A donor and its image at an impenetrable interface

Let r₁ and r₂ be the distances from z = −3 and z = 3 on the axis. An electron is kept to z > 0, with ψ = 0 on the boundary and H = −½∇² − 0.25/r₁ − 1/r₂ (its own image is neglected), in effective atomic units. Enclose E, the lowest level with L_z = 0, in the 3D continuum.

Bounds are rounded outwards (lower ones down, upper ones up), as are the least and greatest ratios before they are added. Gaps come from the printed numbers.

Removing the wall and merging the charges gives E ≥ −25/32. Dropping the image and moving the wall up to the nucleus instead gives E ≤ −1/8.

With ξ, η = (r₁ ± r₂)/6 and ψ = f(ξ)g(η), 2r₁r₂(H − ε)ψ/ψ = α(ξ) + β(η), where
  αf = (1 − ξ²)f″ − 2ξf′ − (18εξ² + 7.5ξ)f,
  βg = (η² − 1)g″ + 2ηg′ + (18εη² − 4.5η)g.
For positive f and g that vanish at the wall, min α + min β ≥ 0 proves E ≥ ε, and max α + max β ≤ 0 proves E ≤ ε, since (H − ε)ψ/ψ then has one sign (Barta). Write ε = −p²/18. Put t = (ξ − 1)/(ξ + 1) in f and η = 1 − t in g, with derivatives in t from now on. The form f = e^(−pξ)(ξ + 1)^σ u(t), with σ = 3.75/p − 1, keeps α bounded. When a quotient's numerator and denominator are expanded in t^j(1 − t)^(n − j), it is a weighted mean of the ratios of their coefficients.

At p = 3.12:
  676αu = −(676t − 1352t² + 676t³)u″ − (676 − 9515.48t + 403t²)u′ + (5592.1944 − 27.5625t)u,
  u = 42 + t,
  α = (234196.1648 + 13950.0494t − 430.5625t²)/[676(42 + t)],
  with ratios 234196.1648/28392 ≈ 8.2487, 482342.379/57460 ≈ 8.3944, 247715.6517/29068 ≈ 8.5219.
  βg = −(2t − t²)g″ − (2 − 2t)g′ − (14.2344 − 23.9688t + 9.7344t²)g, and a finite β needs g″(1) = 0,
  g = (1 − t)(10 − 20t + 25t² − 21t³ + 13t⁴ − 5t⁵ + t⁶) = 10 − 30t + 45t² − 46t³ + 34t⁴ − 18t⁵ + 6t⁶ − t⁷,
  β = (−82.344 + 164.376t − 194.58t² + 190.8304t³ − 253.752t⁴ + 293.1888t⁵ − 204.6256t⁶ + 72.6408t⁷ − 9.7344t⁸)/(10 − 20t + 25t² − 21t³ + 13t⁴ − 5t⁵ + t⁶),
  with ratios −82.344/10 ≈ −8.2344, −494.376/60 ≈ −8.2396, −1349.58/165 ≈ −8.1793, −2136.0176/269 ≈ −7.9406, −2229.22/283 ≈ −7.8771, −1563.2192/197 ≈ −7.9351, −711.7032/89 ≈ −7.9967, −193.5/24 ≈ −8.0625, −24/3 ≈ −8.0000.
Since 8.248 − 8.240 > 0, E ≥ −0.5408.

At p = 3:
  αu = −(t − 2t² + t³)u″ − (1 − 13.5t + ½t²)u′ + (7.25 − 0.0625t)u,
  u = 1,
  α = 7.25 − 0.0625t,
  with ratios 7.25/1 ≈ 7.250, 7.1875/1 ≈ 7.188.
  βg = −(2t − t²)g″ − (2 − 2t)g′ − (13.5 − 22.5t + 9t²)g,
  g = (1 − t)(10 − 20t + 24t² − 17t³ + 7t⁴ − t⁵) = 10 − 30t + 44t² − 41t³ + 24t⁴ − 8t⁵ + t⁶,
  β = (−75 + 143t − 214t² + 339.5t³ − 423t⁴ + 282t⁵ − 85.5t⁶ + 9t⁷)/(10 − 20t + 24t² − 17t³ + 7t⁴ − t⁵),
  with ratios −75/10 ≈ −7.500, −382/50 ≈ −7.640, −931/114 ≈ −8.167, −1210.5/153 ≈ −7.912, −970/129 ≈ −7.519, −520/68 ≈ −7.647, −169.5/21 ≈ −8.071, −24/3 ≈ −8.000.
Since 7.25 − 7.50 < 0, E ≤ −0.5000.

Polynomials fitted to flatten α and β do better, and are checked exactly. Numerical solutions guide the fits and each ε. The ranges are taken at ε ≈ E, and gaps are relative to the free level's binding 1/2 for charge 1. Degree 2 was dropped as too coarse.
degree | range of α | range of β | lower | upper | relative gap | seconds
3 | 7.1e-7 | 2.9 | −0.76 | −0.41 | 0.70 | 0.2
4 | 4.2e-8 | 1.7 | −0.68 | −0.47 | 0.42 | 0.2
6 | 2.1e-10 | 0.065 | −0.5368 | −0.5311 | 0.011 | 0.1
8 | 1.9e-12 | 0.0014 | −0.53371 | −0.53358 | 2.6e-4 | 0.2
11 | 5.4e-15 | 5.8e-6 | −0.53364643 | −0.53364592 | 1.0e-6 | 0.2
15 | 2.6e-15 | 7.1e-9 | −0.53364617977 | −0.53364617914 | 1.3e-9 | 0.2
α and β approach the separation constants 8.091 and −8.091 (uncertified).

Varying the nucleus's z:
nucleus's z | lower | upper
2.1 | −0.52275 | −0.52274
2.7 | −0.53294 | −0.53293
3 | −0.53365 | −0.53364
4.2 | −0.52878 | −0.52877